Laser alignment of diiodoborane at 1 GW/cm²

Treat diiodoborane (SMILES IBI) as a rigid rotor with polarizabilities 18.46, 10.99 and 9.73 Å³ along its principal axes of inertia a, b and c (B3LYP/def2-TZVPPD), in a linearly polarized, nonresonant laser. With no angular momentum about the polarization, a state is a function of the polarization's direction n = (x, y, z) in that frame. In GHz, with L = −i n×∇ on the unit sphere, rounded rotational constants, a coupling of 0.3163 per Å³·GW/cm² and an isotropic shift dropped,

H = 33.09 L_x² + 0.5743 L_y² + 0.5645 L_z² − 2.76x² − 0.4y².

Ignoring nuclear spin, bound the ground level E, the distance δ to the lowest level that is odd under n → −n, and the alignment ⟨x²⟩. All claims are about this model, not about experiment.

Bounds, including derived ones, are rounded outwards (lower ones down, upper ones up). Percentages come from the printed numbers.

Write X = x², Y = y² and Z = z², so that X + Y + Z = 1. Since ‖(iL_x − w·yz)ψ‖² ≥ 0, L_x² ≥ w(Z − Y) − w²YZ for any real w, and cyclically for the other axes. The choices w = (−0.00554, 1.415, −1.41) give

33.09 L_x² ≥ −0.1833186(Z − Y) − 0.001015585044YZ,
0.5743 L_y² ≥ 0.8126345(X − Z) − 1.1498778175ZX,
0.5645 L_z² ≥ −0.795945(Y − X) − 1.12228245XY,

so H ≥ U ≈ −1.1514X − 1.0126Y − 0.996Z − 0.001YZ − 1.1499ZX − 1.1223XY. A quadratic on a triangle is lowest at a corner, or at a stationary point of an edge or of the inside. The corners give −1.1514, −1.0126 and −0.9960, and the stationary points −1.3664 at (0.568, 0, 0.432) and −1.3669 at (0.562, 0.438, 0). Hence E ≥ −1.367, where the potential alone gives −2.76.

The table shows what each square is worth, with the other w's optimized again. If the w's add to zero, U is the local energy of the exponential of a quadratic form, as in Barta's method. Slack is the distance to the best upper bound below, −1.2425499, relative to the zero-point energy 1.52.

choice | bound | slack
all three free | −1.367 | 8.2%
sum zero: (−0.0055, 1.4, −1.3945) | −1.368 | 8.3%
without 33.09 L_x² | −1.372 | 8.5%
without 0.5743 L_y² | −1.649 | 27%
without 0.5645 L_z² | −1.642 | 26%

Here the third free parameter gains almost nothing over Barta's form.

From above, a constant has energy −3.16/3, so E ≤ −1.053, too high by 12% of the zero-point energy. To converge, keep the spherical harmonics of one parity up to degree J (Ritz's upper bound), and among the rest replace the potential by −2.76. That lowers H and leaves only degree J + 2 coupled, while higher degrees lie above 0.5645(J + 4)(J + 5) − 2.76.

J (even, odd) | E | odd level | δ | time
0, 1 | [−1.35, −1.05] | [−0.692, −0.597] | [0.35, 0.76] | 10 ms
2, 3 | [−1.2429, −1.2403] | [−0.67252, −0.67216] | [0.5677, 0.5708] | 10 ms
4, 5 | [−1.2425537, −1.2425499] | [−0.67248529, −0.67248500] | [0.570064, 0.570069] | 10 ms

This passes the three squares at J = 0. Without the laser δ would be 1.1388, so it is now 0.50 of that. E is concave in the coefficient 2.76 of −x², with slope −⟨x²⟩. It is at least −1.228022 at 2.73 and −1.257142 at 2.79, and at most −1.242549 midway. So (−1.228022 + 1.242549)/0.03 ≤ ⟨x²⟩ ≤ (−1.242549 + 1.257142)/0.03, and the a axis of diiodoborane has 0.4842 ≤ ⟨x²⟩ ≤ 0.4865. The last Ritz state has means (0.485, 0.258, 0.257) for (X, Y, Z), uncertified.

Gaps and ratios use the printed bounds unless stated. Intermediate decimals and uncertified values are each rounded from full precision.